Ising model on the centred rectangular lattice, with J₁, J₂, J₃, W and h

The infinite centred rectangular lattice consists of the integer points (x, y) with x + y even, with metric R² = x² + 2y². Each site has a spin σ = ±1, and H = Σ J σᵢσⱼ + Σ W σᵢσⱼσₖ − Σ h σᵢ, counting each pair once, with couplings labelled by symmetry class. W acts on every image of the triangle (0,0), (1,1), (0,2) (2 per site).

class | R² | example | pairs per site
1 | 3 | (0,0) to (1,1) | 2
2 | 4 | (0,0) to (2,0) | 1
3 | 8 | (0,0) to (0,2) | 1

Bound the ground-state energy per site, E₀, for (J₁, J₂, J₃, W, h) = (10, −3, 11, −5, 8), (4, 3, −3, 1, 7), (3, 2, 1, 1, 14), (3, 1, 1, 1, 3) and (20, 17, 9, 3, 1).

With spatial averages M = ⟨σ⟩, C = ⟨σᵢσⱼ⟩ and T = ⟨σᵢσⱼσₖ⟩, the energy per site is E = 2J₁C₁ + J₂C₂ + J₃C₃ + 2WT − hM. An inequality that holds in every state of a small cluster can be averaged over all the cluster's symmetry images. That makes it a linear constraint on these moments in any configuration, periodic or not. Below, a, b, c, … are the values on a cluster's sites, in order, and brackets give the classes of their pairs. Each step adds a constraint that the last optimum violates, and minimizes E again. The steps were picked from a wider search, with the final certificate known.

For (10, −3, 11, −5, 8), E = −8M + 20C₁ − 3C₂ + 11C₃ − 10T. Term by term, E ≥ −52 at the moments (M, C₁, C₂, C₃, T) = (1, −1, 1, −1, 1).
On the pair a (0,0), b (0,2) [in class 3], L₁ = ⟨(1−a)(1−b)⟩ = 1 − 2M + C₃ ≥ 0. It was −2 at the last optimum; now linear programming gives E ≥ −44 at (0, −1, 1, −1, 1).
On the triangle a (0,0), b (1,1), c (0,2) [ab, bc in class 1; ac in 3], ⟨(a+b+c)²⟩ = 3 + 4C₁ + 2C₃ ≥ 1, as the sum is odd, so L₂ = 1 + 2C₁ + C₃ ≥ 0. It was −2; now E ≥ −30 at (1, −1, 1, 1, 1).
On (0,0), (1,1) [in class 1], L₃ = ⟨(1−a)(1−b)⟩ = 1 − 2M + C₁ ≥ 0. It was −2; now E ≥ −26 at (1/3, −1/3, 1, −1/3, 1).
On (0,0), (1,1), (0,2) [ab, bc in 1; ac in 3; abc in T], L₄ = ⟨(1−a)(1−b)(1−c)⟩ = 1 − 3M + 2C₁ + C₃ − T ≥ 0. It was −2; now E ≥ −64/3 at (−1/3, 0, 1, −1, 1).
On the sites of L₁, L₅ = ⟨(1+a)(1+b)⟩ = 1 + 2M + C₃ ≥ 0. It was −2/3; now E ≥ −62/3 at (−1/3, −1/3, 1, −1/3, 1).
The certificate is E + 62/3 = (20/3)L₂ + (10/3)L₄ + L₅ + 3(1 − C₂) + (20/3)(1 − T), in which no term is negative. From above, a search of periodic cells suggests σ = +1 only where y ≡ 0 mod 3 (3-site cell). Per cell 4 of 6, 0 of 3 and 2 of 3 pairs are antiparallel, which matches the optimum, so E₀ = −62/3.
Relative to the ordering energy (a uniformly random configuration’s energy minus this one’s), 62/3, the gap went 152%, 113%, 45%, 26%, 3.2%, 0, and dropping one constraint reopens it to 26% (L₂), 26% (L₄) or 3.2% (L₅). For general couplings the multipliers are (5J₁ − 2J₃ − h)/3 on L₂, (2J₃ + h − 2J₁)/3 on L₄, J₃ − J₁ on L₅, −J₂ on (1 − C₂) and (2J₁ − 2J₃ − 6W − h)/3 on (1 − T). Varying h alone, the proof holds for −2 ≤ h ≤ 28.

For (4, 3, −3, 1, 7), E = −7M + 8C₁ + 3C₂ − 3C₃ + 2T. With L₁ to L₅, E ≥ −16 at (0, −1, −1, 1, −1).
On (0,0), (2,0), (1,1) [ac, bc in 1; ab in 2], (a+b+c)² ≥ 1 gives L₆ = 1 + 2C₁ + C₂ ≥ 0. It was −2; now E ≥ −23/2 at (1/2, 0, −1, 1, −1).
On (0,0), (2,0) [in class 2], L₇ = ⟨(1−a)(1−b)⟩ = 1 − 2M + C₂ ≥ 0. It was −1; now E ≥ −11 at (1/3, −1/3, −1/3, 1, −1).
On (0,0), (1,1), (0,2) [ac in class 3; abc in T], ⟨(1−a)(1−b)(1+c) + (1+a)(1−b)(1−c)⟩ = 2 − 2M − 2C₃ + 2T, so L₈ = 1 − M − C₃ + T ≥ 0. It was −4/3; now E ≥ −25/3 at (1/3, −1/3, −1/3, 1, 1/3).
The certificate is E + 25/3 = (7/3)L₃ + (17/6)L₆ + (1/6)L₇ + 2L₈ + (1 − C₃). Take σ = −1 only where x ≡ 0 mod 3 (3-site cell). Per cell 4 of 6, 2 of 3 and 0 of 3 pairs are antiparallel, which matches the optimum, so E₀ = −25/3.
Relative to the ordering energy, 25/3, the gap went 92%, 38%, 32%, 0, and dropping one constraint reopens it to 68% (L₆), 2.0% (L₇) or 32% (L₈). Dropping just L₃ costs nothing. The simpler choice of σ = −1 only where x ≡ 0 mod 2 (2-site cell) has moments (0, −1, 1, 1, 0), so the certificate's nonzero term is L₇ = 2, and it lies (1/6)·2 = 1/3 above the lower bound.

For (3, 2, 1, 1, 14), E = −14M + 6C₁ + 2C₂ + C₃ + 2T. With L₁ to L₈, E ≥ −29/3 at (1/3, −1/3, −1/3, −1/3, −1).
On the rhombus a (1,−1), b (0,0), c (2,0), d (1,1) [ab, ac, bd, cd in 1; bc in 2; ad in 3], ⟨(a+b+c+d−1)²⟩ = 5 − 8M + 8C₁ + 2C₂ + 2C₃ ≥ 1, so L₉ = 2 − 4M + 4C₁ + C₂ + C₃ ≥ 0. It was −4/3; now E ≥ −8 at (1/2, 0, 0, 0, −1/2).
The certificate is E + 8 = (7/4)L₁ + L₃ + (3/4)L₇ + 2L₈ + (5/4)L₉. Take σ = −1 only at (0,0), with periods (2,2), (2,−2) (4-site cell). Per cell 4 of 8, 2 of 4 and 2 of 4 pairs are antiparallel, which matches the optimum, so E₀ = −8.
Relative to the ordering energy, 8, the gap went 21%, 0, and dropping one constraint reopens it to 18% (L₁), 13% (L₇), 13% (L₈) or 21% (L₉). Dropping just L₃ costs nothing. As M = 1/2 − (1/8)L₁ − (1/2)L₃ − (1/8)L₇ + (1/8)L₉, any configuration within ε of E₀ has 1/2 − (1/2)ε ≤ M ≤ 1/2 + (1/10)ε.

For (3, 1, 1, 1, 3), E = −3M + 6C₁ + C₂ + C₃ + 2T. With L₁ to L₉, E ≥ −5 at (0, −1/2, 0, 0, −1).
On the sites of L₄, L₁₀ = ⟨(1+a)(1+b)(1+c)⟩ = 1 + 3M + 2C₁ + C₃ + T ≥ 0. It was −1; now E ≥ −13/3 at (1/3, −1/3, 1, −1/3, −1).
The certificate is E + 13/3 = (8/9)L₈ + (10/9)L₉ + (7/9)L₁₀ + (1/9)(1 − C₂) + (1/3)(1 + T). Take σ = −1 only where y ≡ 0 mod 3 (3-site cell). Per cell 4 of 6, 0 of 3 and 2 of 3 pairs are antiparallel, which matches the optimum, so E₀ = −13/3.
Relative to the ordering energy, 13/3, the gap went 15%, 0, and dropping one constraint reopens it to 22% (L₈), 31% (L₉) or 15% (L₁₀). As C₁ = −1/3 + (7/18)L₈ + (1/9)L₉ + (5/18)L₁₀ + (1/9)(1 − C₂) − (2/3)(1 + T), any configuration within ε of E₀ has −1/3 − 2ε ≤ C₁ ≤ −1/3 + ε.

For (20, 17, 9, 3, 1), E = −M + 40C₁ + 17C₂ + 9C₃ + 6T. With L₁ to L₁₀, E ≥ −26 at (0, 0, −1, −1, 0).
The certificate is E + 26 = 8L₆ + (7/2)L₇ + 3L₉ + 6L₁₀ + (5/2)(1 + C₂). Take σ = −1 only where x − y ≡ 0 mod 4 (2-site cell). Per cell 2 of 4, 2 of 2 and 2 of 2 pairs are antiparallel, which matches the optimum, so E₀ = −26.
Relative to the ordering energy, 26, dropping one constraint reopens the gap to 45% (L₆), 3.8% (L₇), 9.0% (L₉) or 23% (L₁₀). For general couplings the multipliers are J₁ − 2J₃ + 2W on L₆, (14W + h − 4J₃)/2 on L₇, J₃ − 2W on L₉, 2W on L₁₀ and (2J₂ + 6J₃ − 2J₁ − 14W − h)/2 on (1 + C₂). Varying W alone, the proof holds for 5/2 ≤ W ≤ 47/14.

The searches whose results were kept took 0.5 s.